Bottom of the lowest band, from local energies, in a face-centred cubic lattice with space group Fm3̄m

A particle in the infinite continuum has H = −∇² + V, where

V = −0.8 C₁
C₁ = cos x cos y cos z

Lengths are in units of a/2π and energies of (2πħ/a)²/2m, for a cube of side a. Reciprocal vectors G = (h, j, l) have integer entries that are all even or all odd, and |G|² = h² + j² + l². Bound the least energy E₀, which is measured from V's mean. “+ cyclic” adds the two images, under x → y → z → x, of all the terms before it in its sum.

Bounds are rounded outwards (lower ones down, upper ones up). Percentages come from the printed numbers.

Term by term, V ≥ v = −(0.8×1) = −0.8. To improve on E₀ ≥ −0.8, write H = (∇ + ∇S)†·(∇ + ∇S) + ε, with S real and periodic. Here ε = V + ∇²S − |∇S|² is the local energy of exp(−S). The first term is nonnegative and annihilates exp(−S), so min ε ≤ E₀ ≤ max ε (Barta).

Build S from C₁. Each symmetrized wave C below has −∇²C = tC, so its coefficient in ∇Cᵢ·∇Cⱼ is that in CᵢCⱼ times (tᵢ + tⱼ − t)/2.

wave | t | size at most
C₁ | 3 | 1
C₂ = cos 2x + cos 2y + cos 2z | 4 | 3
C₃ = cos(2x + 2y) + cos(2x − 2y) + cyclic | 8 | 6
C₄ = cos 2x cos 2y cos 2z | 12 | 1

C₁² = 1/8 + (1/8) C₂ + (1/16) C₃ + (1/8) C₄, so |∇C₁|² = 3/8 + (1/8) C₂ − (1/16) C₃ − (3/8) C₄

For S = s₁C₁, ε has mean −0.375 s₁², and its terms include C₁ times −0.8 − 3 s₁.

The coefficient −4/15 would make ∇²S cancel V. Tuned for a term-by-term estimate, S = −0.27 C₁ gives
ε = −0.0273375 + 0.01 C₁ − 0.0091125 C₂ + 0.00455625 C₃ + 0.0273375 C₄.
The waves add up to at most 0.09202 in size, so E₀ ≥ −0.1194.

Tuned for the true minimum, S = −0.26 C₁ gives
ε = −0.02535 − 0.02 C₁ − 0.00845 C₂ + 0.004225 C₃ + 0.02535 C₄.
At (0, 0, π/2), ε ≈ −0.0676, and subdivision proves −0.0691 ≤ ε ≤ 0.021 everywhere.

Since min ε is concave in S, it can be maximized numerically, and then proved by subdivision. The listed waves join S in order of their terms' sizes in the last ε above. The shortfall is measured from the upper end of −0.02676846 ≤ E₀ ≤ −0.02676845, which Ritz's method and a Schur complement give in 992 fully symmetric functions (the ground state is positive, so it has that symmetry).

waves in S | rounded coefficient of C₁ | E₀ ≥ | relative shortfall | time
C₁ | −0.26 | −0.0691 | 158% | 54 ms
+ C₂, C₃ | −0.25 | −0.0523 | 95% | 0.3 s
+ C₄ | −0.27 | −0.0291 | 8.7% | 1.1 s
+ 4 more from the previous row's ε | −0.27 | −0.02688 | 0.42% | 0.6 s
+ 8 more from the previous row's ε | −0.27 | −0.0267708 | 0.0088% | 0.7 s

The dual of the first row minimizes the energy over densities subject only to the uncertainty relation ⟨−∇²⟩ ≥ (9/4) ⟨C₁⟩²/⟨3/8 + (1/8) C₂ − (1/16) C₃ − (3/8) C₄⟩. These means are uncertified:

mean of | relaxed density | ground state
C₁ | 0.17 | 0.07
−∇² | 0.065 | 0.027

Second-order perturbation theory gives −0.8²×(1/8)/3 ≈ −0.026667, which is provably too high, by about 0.38% of |E₀|.